Ground-space overlaps and the gap of a qutrit chain with a matrix-product ground state

On an infinite chain with the states |0⟩, |1⟩, |2⟩, Ω has amplitudes ⋯A(s₁)A(s₂)⋯, where
A(0) = [[2,1], [0,1]]
A(1) = [[1,1], [1,1]]
A(2) = [[2,1], [1,1]]
In H = Σhᵢ, each h projects 2 adjacent sites on the kernel of their density matrix in Ω. Bound the bulk gap Δ.

All bounds are rounded outwards (lower ones down, upper ones up). Percentages come from the printed bounds.

The entries of A(s₁)A(s₂) give the 2-site states that occur in Ω:
(1,1): 4|00⟩ + 3|01⟩ + 5|02⟩ + 2|10⟩ + 2|11⟩ + 3|12⟩ + 4|20⟩ + 3|21⟩ + 5|22⟩
(1,2): 3|00⟩ + 3|01⟩ + 3|02⟩ + 2|10⟩ + 2|11⟩ + 2|12⟩ + 3|20⟩ + 3|21⟩ + 3|22⟩
(2,1): |01⟩ + |02⟩ + 2|10⟩ + 2|11⟩ + 3|12⟩ + 2|20⟩ + 2|21⟩ + 3|22⟩
(2,2): |00⟩ + |01⟩ + |02⟩ + 2|10⟩ + 2|11⟩ + 2|12⟩ + 2|20⟩ + 2|21⟩ + 2|22⟩
They span 4 of 9 dimensions. Products of length 2 span all 2×2 matrices and 3 sites have exactly 4 zero-energy states. So on any longer stretch those differ only by their end indices, and Ω is the infinite chain's only one.

Lower bounds. Let εₘ be the least nonzero level of m consecutive terms with open ends. Terms more than 1 apart commute, so their products are ≥ 0, and ‖h‖ ≤ 1. Squaring the block and adding its translates, as Knabe did, then gives Δ ≥ (mεₘ − 1)/(m − 1), which no length below makes positive. A semidefinite program also finds a γ for which H² − γH splits into positive m-term pieces and positive distant products, so Δ ≥ γ.
m | largest matrix | εₘ ≥ | unknowns in the program | γ | seconds
2 | 27 | 0.0602 | 15 | fails (≈ −0.34) | 0.01
3 | 81 | 0.0786 | 276 | 0.106 | 0.1
4 | 243 | 0.0956 | 3003 | 0.1544 | 9
5 | 729 | 0.1045 | – | not run | 0.6

The transfer map E(X) = ΣA(s)XA(s)ᵀ is [[9,5,5,3], [3,5,2,3], [3,2,5,3], [2,2,2,3]] on X₁₁,X₁₂,X₂₁,X₂₂. From (x − 1)(x − 3)²(x − 15) = 0 its top eigenvalue is λ = 15, with left eigenvector L = [[14,11], [11,9]] and right R = [[6,3], [3,2]]. The next in modulus is 3, so the correlation length is 0.621.

Inner products of n-site ground states are entries of Eⁿ:
E²: [[117,86,86,66], [54,50,41,39], [54,41,50,39], [36,30,30,27]]
E³: [[1701,1319,1319,1065], [837,680,653,552], [837,653,680,552], [558,444,444,369]]
E⁴: [[25353,19868,19868,16212], [12636,9995,9914,8166], [12636,9914,9995,8166], [8424,6636,6636,5445]]
They fix δ = ‖G_XY G_YZ − G_XYZ‖, where G projects on the zero-energy states of adjacent stretches X, Y, Z. Following Fannes, Nachtergaele and Werner, cover the chain by blocks XY of m terms, s = |X| = |Z| sites apart. Each is at least εₘ(1 − G), and those projectors add up to an operator with gap at least 1 − 2δ. Averaging over the s placements gives Δ ≥ (s/m)εₘ(1 − 2δ):
2+1+2 sites: δ ≤ 0.595, no bound
2+2+2 sites: δ ≤ 0.16, Δ ≥ (2/3)·0.0786·0.68 ≥ 0.0356
3+2+3 sites: δ ≤ 0.0719, Δ ≥ (3/4)·0.0956·0.8562 ≥ 0.0613
3+3+3 sites: δ ≤ 0.0151, Δ ≥ (3/5)·0.1045·0.9698 ≥ 0.0608
Nachtergaele's martingale method instead sorts an excitation by the leftmost site Z at which it leaves the ground space. If YZ has n sites and m terms, X is infinite and δ√n < 1, then Δ ≥ εₘ(1 − δ√n)²/m:
∞+2+1 sites: δ ≤ 0.253, δ√3 ≤ 0.439, Δ ≥ 0.0602·0.561²/2 ≥ 0.00947
∞+3+1 sites: δ ≤ 0.0569, δ√4 ≤ 0.114, Δ ≥ 0.0786·0.886²/3 ≥ 0.0205
∞+4+1 sites: δ ≤ 0.0115, δ√5 ≤ 0.026, Δ ≥ 0.0956·0.974²/4 ≥ 0.0226
∞+5+1 sites: δ ≤ 0.00231, δ√6 ≤ 0.006, Δ ≥ 0.1045·0.994²/5 ≥ 0.0206

One site has density matrix [[242,225,306], [225,210,285], [306,285,388]]/840. A single mode Σₓe^(ikx)(Oₓ − ⟨O⟩)Ω is orthogonal to Ω, so Δ is at most its energy f/S, where f and S are the Fourier sums over all x of ⟨O₀†HOₓ⟩ and of the connected Cₓ = ⟨O₀†Oₓ⟩. Cₓ and S come from unrounded values:
O | ⟨O⟩ | C₀, C₁, C₂ | f | k | S | Δ ≤
|0⟩⟨0| | 121/420 | 0.205, −0.00316, −0.000639 | 0.1418 − 0.04494 cos k | 0 | 0.1972 | 0.492
|0⟩⟨1| | 15/56 | 559/3136, −0.00138, −0.000284 | 0.1197 − (181/5403) cos k | 0 | 0.1748 | 0.494
|0⟩⟨2| | 51/140 | 0.329, 0.00484, 0.000931 | 0.2204 − 0.06701 cos k | 0 | 0.3412 | 0.450
|1⟩⟨0| | 15/56 | 0.216, −0.00138, −0.000284 | 0.152 − 0.0342 cos k | 0 | 0.213 | 0.554
|1⟩⟨1| | 1/4 | 3/16, 1/240, 1/1200 | 0.132 − 0.0196 cos k | 0 | 19/96 | 0.568
|1⟩⟨2| | 19/56 | 0.347, −0.00255, −0.000494 | 0.243 − 0.0575 cos k | 0 | 0.340 | 0.546
|2⟩⟨0| | 51/140 | 0.155, 0.00484, 0.000931 | 0.158 − 0.0493 cos k | 0 | 0.167 | 0.651
|2⟩⟨1| | 19/56 | 423/3136, −0.00255, −0.000494 | 0.1391 − 0.05560 cos k | 0 | 0.1286 | 0.650
|2⟩⟨2| | 97/210 | 0.249, −17/8820, −0.000382 | 0.2553 − 0.1001 cos k | 0 | 0.2437 | 0.637
Optimizing a plane wave of one tensor that replaces the A's on 1, 2, 3, 4, 5 sites (8, 24, 72, 216, 648 parameters, 2 s) gives Δ ≤ 0.239, 0.173, 0.165, 0.1632, 0.1630 at k = 0.

So 0.1544 ≤ Δ ≤ 0.1630, a width of 5.3% of the upper bound. Overlapping blocks reach 38% of the upper bound, and the martingale method 14%.